The order of the levels of a Woods–Saxon model of the protons in ²⁸Si

In the continuum in three dimensions, H = −21∇² + V(r), in MeV and fm, with V(r) = −51/(1 + e^(1.5(r − 3.9))). The spin–orbit term −0.7(ℓ·s)V′/r is added, and so is the field of a uniformly charged ball of radius 3.9, which is 19/r outside it. The parameters are round model values. A level's label starts with its number of radial nodes plus one. In what order do the bound levels come, as 14 spin-½ particles fill them, and how short a proof does each step have?

Bounds are rounded outwards (lower ones down, upper ones up), and each staircase's heights away from the curve that it bounds, sometimes with an extra margin. Gaps between levels come from the printed numbers.

At a fixed energy ε, the reduced radial function obeys w″ = Qw, with Q = ℓ(ℓ + 1)/r² + (U − ε)/21 and U the whole potential. By Sturm's theorem its zeros count the sector's levels below ε, and raising Q can only remove zeros. So a staircase above Q can prove that one level is below ε, and a staircase below Q that the next is above. The table lists consecutive levels from a validated integration, with the running number of states. It then gives the gap to the next level, between the middles of their intervals and relative to the lower one's binding energy, a separating ε, and the fewest steps found for the two staircases, with at most 60 each and round radii.

level | E between | states | gap | ε | steps
1s1/2 | −29.86 and −29.85 | 2 | 34% | −27 | 5 + 2
1p3/2 | −19.75 and −19.74 | 6 | 18% | −18 | 20 + 15
1p1/2 | −16.29 and −16.28 | 8 | 44% | −13 | 12 + 6
1d5/2 | −9.195 and −9.194 | 14 | 40% | −7 | 16 + 14
2s1/2 | −5.518 and −5.517 | 16 | 50% | −4 | 14 + 22
1d3/2 | −2.781 and −2.780 | 20 | – | – | –
In this model the 14 particles close the 1d5/2 shell, at least 3.67 below 2s1/2.

Two of these pairs of staircases are written out below. On a step of height ±k², let a be k times its length. Then y = w′/w becomes k(y + k tanh a)/(k + y tanh a) for +k², and k(y − k tan a)/(k + y tan a) for −k². w starts at zero, and the last step adds a zero if it's entered with y < −k. A wall is an infinitely high step, which starts w at zero or ends the count. Each row gives the radius where a step ends, its height (proved in interval arithmetic), a, the new y and the zeros so far. The proof itself uses unrounded a and y.

For 1p1/2 < −13, ℓ = 1 and ℓ·s = −1, and a staircase above Q must give at least one zero:
r | height | a | y | zeros
0.46 | wall | – | ∞ | 0
0.84 | 8.034 | 1.077 | 3.578 | 0
1.2 | 1.423 | 0.4294 | 1.834 | 0
1.55 | −0.006 | 0.02711 | 1.116 | 0
1.9 | −0.532 | 0.2553 | 0.6613 | 0
2.8 | −0.751 | 0.7799 | −0.1116 | 0
3.1 | −0.618 | 0.2358 | −0.3112 | 0
3.4 | −0.434 | 0.1976 | −0.4894 | 0
3.8 | −0.142 | 0.1507 | −0.6809 | 0
4.3 | 0.213 | 0.2308 | −0.8660 | 0
5.3 | 0.643 | 0.8019 | −1.181 | 0
∞ | 0.77 | – | k ≈ 0.8775 | 1

For 1d5/2 > −13, ℓ = 2 and ℓ·s = 1, and a staircase below Q must give no zeros:
r | height | a | y | zeros
1.5 | 1.208 | 1.649 | 1.184 | 0
2.1 | −0.054 | 0.1394 | 0.6712 | 0
3.7 | −0.503 | 1.135 | −0.2807 | 0
4.2 | −0.263 | 0.2564 | −0.4848 | 0
4.9 | 0.084 | 0.2029 | −0.6415 | 0
∞ | 0.532 | – | k ≈ 0.7294 | 0

For 1d5/2 < −7, ℓ = 2 and ℓ·s = 1, and a staircase above Q must give at least one zero:
r | height | a | y | zeros
0.73 | wall | – | ∞ | 0
1.15 | 9.5 | 1.295 | 3.583 | 0
1.45 | 2.784 | 0.5006 | 2.185 | 0
1.7 | 1.109 | 0.2633 | 1.601 | 0
1.95 | 0.342 | 0.1462 | 1.206 | 0
2.15 | −0.137 | 0.07403 | 0.9495 | 0
2.4 | −0.395 | 0.1571 | 0.6858 | 0
2.65 | −0.609 | 0.1951 | 0.4529 | 0
3.3 | −0.734 | 0.5569 | −0.06058 | 0
3.6 | −0.605 | 0.2333 | −0.2501 | 0
3.8 | −0.485 | 0.1393 | −0.3661 | 0
4 | −0.347 | 0.1178 | −0.4705 | 0
4.3 | −0.127 | 0.1069 | −0.5927 | 0
4.6 | 0.078 | 0.08379 | −0.6921 | 0
5.1 | 0.337 | 0.2903 | −0.7963 | 0
∞ | 0.561 | – | k ≈ 0.7490 | 1

For 2s1/2 > −7, ℓ = 0 and ℓ·s = 0, and a staircase below Q must give at most one zero:
r | height | a | y | zeros
0.78 | −1.75 | 1.032 | 0.7911 | 0
2.7 | −1.73 | 2.525 | 3.001 | 1
3.1 | −1.46 | 0.4833 | 1.027 | 1
3.3 | −1.26 | 0.2245 | 0.6378 | 1
3.5 | −1.13 | 0.2126 | 0.3615 | 1
3.7 | −0.99 | 0.1990 | 0.1499 | 1
3.9 | −0.82 | 0.1811 | −0.01546 | 1
4.1 | −0.65 | 0.1612 | −0.1471 | 1
4.3 | −0.48 | 0.1386 | −0.2511 | 1
4.6 | −0.32 | 0.1697 | −0.3767 | 1
4.9 | −0.1 | 0.09487 | −0.4588 | 1
5.2 | 0.07 | 0.07937 | −0.5075 | 1
5.7 | 0.2 | 0.2236 | −0.5453 | 1
∞ | 0.33 | – | k ≈ 0.5745 | 1